A one-dimensional complex A₂B with contact forces

The real line holds two bosons A of mass 3 and charge −1 and one particle B of mass 4 and charge 6. H = Σpᵢ²/2mᵢ + Σgᵢⱼδ(xᵢ − xⱼ) over three pairs (ħ = 1), with the charges' products g(AA) = 1 and g(AB) = −6. Is A₂B stable, and where is the bottom E of its spectrum?

Decimal bounds, including those on the margin of stability, are rounded outwards (lower ones down, upper ones up). Percentages come from the printed bounds.

A pair of reduced mass μ has the cusp exp(−κ|x|), with κ = −μg: κ(AA) = −1 × 3/2 = −3/2 and κ(AB) = 6 × 12/7 = 72/7. So AB is bound at −½ × 72/7 × 6 = −216/7.

Hall–Post: the internal kinetic energy is the sum of the pairs' relative ones with weights (mᵢ + mⱼ)/10, and each weight divides that pair's energy. Dropping the AA repulsion leaves E ≥ −2 × (216/7)/(7/10) = −4320/49 ≥ −88.1633.

Barta: E is at least the least Hψ/ψ of any positive ψ. The product ψ of the three cusps cancels every δ, and decays in each gap at the rate a = Σκ of the pairs spanning it. With vᵢ = −∂ᵢ ln ψ/mᵢ, the two orderings up to reflection have
ordering | a | v | Hψ/ψ = −Σ½mv² | probability
AAB | 123/14, 144/7 | −41/14, −55/14, 36/7 | −5043/392 − 9075/392 − 2592/49 = −17427/196 | 41/89
ABA | 123/14, 123/14 | −41/14, 0, 41/14 | −5043/392 − 5043/392 = −5043/196 | 48/89
The least value, in AAB, proves E ≥ −17427/196 ≥ −88.9133. The probabilities go as 1/Πa, halved for ABA with no separate mirror image, and averaging gives E ≤ −136653/2492 ≤ −54.8366.

The v need not be a gradient. Squaring ∂ᵢ + mᵢvᵢ proves E ≥ −max Σ½mv² whenever the separation speeds of two neighbours, before and after their exchange, add up to at least −2g: −2 for AA and 12 for AB. The optimum rounds to this, with v reversed and negated in mirror images.
ordering | v | Σ½mv²
AAB | −2.31, −3.31, 4.22 | 60.0551
ABA | −4.47, 0, 4.47 | 59.9427
In AAB, for instance, AA has 2 × (−1) = −2 and AB has 7.53 + 4.47 = 12 with ABA. Hence E ≥ −60.0551.

For an upper bound, let the rate in a gap depend freely on the two groups that it separates: a = 10.5 for A–AB and 18.9 for B–A₂.
ordering | probability | v | Σ½mv² | contacts Σga
AAB | 0.5263 | −3.5, −2.8, 4.725 | 74.79 | 10.5 − 113.4 = −102.9
ABA | 0.4737 | −3.5, 0, 3.5 | 36.75 | −63 − 63 = −126
The unrounded entries give E ≤ −57.0730, and sums of 3, 8 and 24 such functions, with identical particles told apart and then symmetrized, give −57.8056, −57.9788 and −58.0114 (0.76 s).

Against E ≤ −58.0114, relative gaps are 52% for Hall–Post, 53% for Barta and 3.4% for the unrounded v, whose bound is −60.0117 (6 ms). Dropping the AA repulsion lowers that to −64.843. Uncertified, the optimum's multipliers (and the trial state) give probability 0.614 (0.556) to AAB and 0.386 (0.444) to ABA, while ⟨δ⟩ is 4.26 (5.18) for AA and 10.36 (10.10) for AB.

Thresholds are −216/7 for A + AB and 0 for B + A₂. So A₂B is stable, by at least 27.1542 and at most 29.1546, against A + AB.